Rydberg blockade on a 12-site patch of the maple-leaf lattice, at detuning Δ = 0

12 atoms sit on a triangular grid of spacing 1 (dots are empty):
 .   1   .   2   .
   .   3   4   .
 5   6   .   7   8
   .   9  10   .
 .  11   .  12   .
A radius of 1.3 blockades 12 pairs: 1–3, 2–4, 3–4, 3–6, 4–7, 5–6, 6–9, 7–8, 7–10, 9–10, 9–11, 10–12. No such pair may be doubly excited. In units of half the Rabi frequency, H = −Σ σˣᵢ − Δk on the allowed configurations, where k counts excited atoms and Δ = 0. Bound the lowest energy E₀.

Bounds, including those on Hψ/ψ, ⟨k⟩ and the cliques' levels, are rounded outwards (lower ones down, upper ones up). Widths come from the printed bounds.

Keeping the blockade only inside the cliques {1,3}, {2,4}, {5,6}, {7,8}, {9,11}, {10,12} enlarges the space, which can only lower the energy. Each clique is then a superatom whose drive grows as √size, with lowest level −√2 > −1.415, so E₀ ≥ −6×1.415 = −8.49.

Off-diagonal elements are ≤ 0, so E₀ ≥ min Hψ/ψ for any ψ > 0 (Barta). The N(k) configurations with k excitations leave at most F(k) atoms free to be excited. Take ψ = 0.71ᵏ. Then Hψ/ψ (last column) is lowest for an excited set that leaves the most free:
k | N | such a set | its free atoms | F | −k/0.71 − 0.71F ≥
0 | 1 | {} | {1…12} | 12 | −8.52
1 | 12 | {1} | {2,4…12} | 10 | −8.51
2 | 54 | {1,2} | {5…12} | 8 | −8.5
3 | 118 | {1,2,5} | {7…12} | 6 | −8.49
4 | 135 | {1,2,5,8} | {9,10,11,12} | 4 | −8.48
5 | 78 | {1,2,5,7,12} | {9,11} | 2 | −8.47
6 | 18 | {1,2,5,7,9,12} | {} | 0 | −8.46
So this ψ gives E₀ ≥ −8.52. From above, ψ = 0.7ᵏ weights the rows by N×0.49ᵏ ≈ 1, 5.88, 13.0, 13.9, 7.78, 2.20, 0.249. The unrounded weights give ⟨k⟩ ≥ 2.6636, so E₀ ≤ −(2/0.7)⟨k⟩ ≤ −7.61.

Now let ψ be any function of k. Barta gives E₀ ≥ −8.49 if every ratio r(k) = ψ(k+1)/ψ(k) has F(k)r(k) ≤ 8.49 − k/r(k−1). Rounding each down:
  r(0) = 8.49/12 → 0.707
  r(1) = (8.49 − 1/0.707)/10 → 0.707
  r(2) = (8.49 − 2/0.707)/8 → 0.707
  r(3) = (8.49 − 3/0.707)/6 → 0.707
  r(4) = (8.49 − 4/0.707)/4 → 0.708
  r(5) = (8.49 − 5/0.708)/2 → 0.713
and finally 8.49 − 6/0.713 ≈ 0.075 ≥ 0. This is a tridiagonal eigenproblem with squared off-diagonals (k+1)F(k) = 12, 20, 24, 24, 20, 12. Rayleigh's upper bound replaces F(k) by its mean (k+1)N(k+1)/N(k), giving 12, 2²×54/12 ≈ 18.0, 3²×118/54 ≈ 19.7, 4²×135/118 ≈ 18.3, 5²×78/135 ≈ 14.4, 6²×18/78 ≈ 8.31.

Barta's and Rayleigh's bounds, each optimized separately, with parameters counted after symmetry and widths relative to the 7.8026 that driving provably gains:
  ψ(k), from the two tridiagonal eigenvalues (6 parameters): [−8.4853, −7.6203], 11%
  a factor per excited atom (2 parameters): [−8.4853, −7.7828], 9.0%
  × a function of k (7 parameters): [−8.2437, −7.7842], 5.9%
  × a factor per free atom (8 parameters): [−7.9564, −7.8013], 2.0%
  × pair factors at distance 2 in the blockade graph (10 parameters): [−7.9227, −7.8016], 1.6%
  eigenvector (all 416 configurations): [−7.8027, −7.8026]

Eigenvectors also give E₀ ≥ −7.1299 at Δ = −0.25 and −8.551 at 0.25. By concavity in Δ, the ground state's ⟨k⟩ lies between 4(7.8026 − 7.1299) = 2.6908 and 4(8.551 − 7.8026) = 2.9936.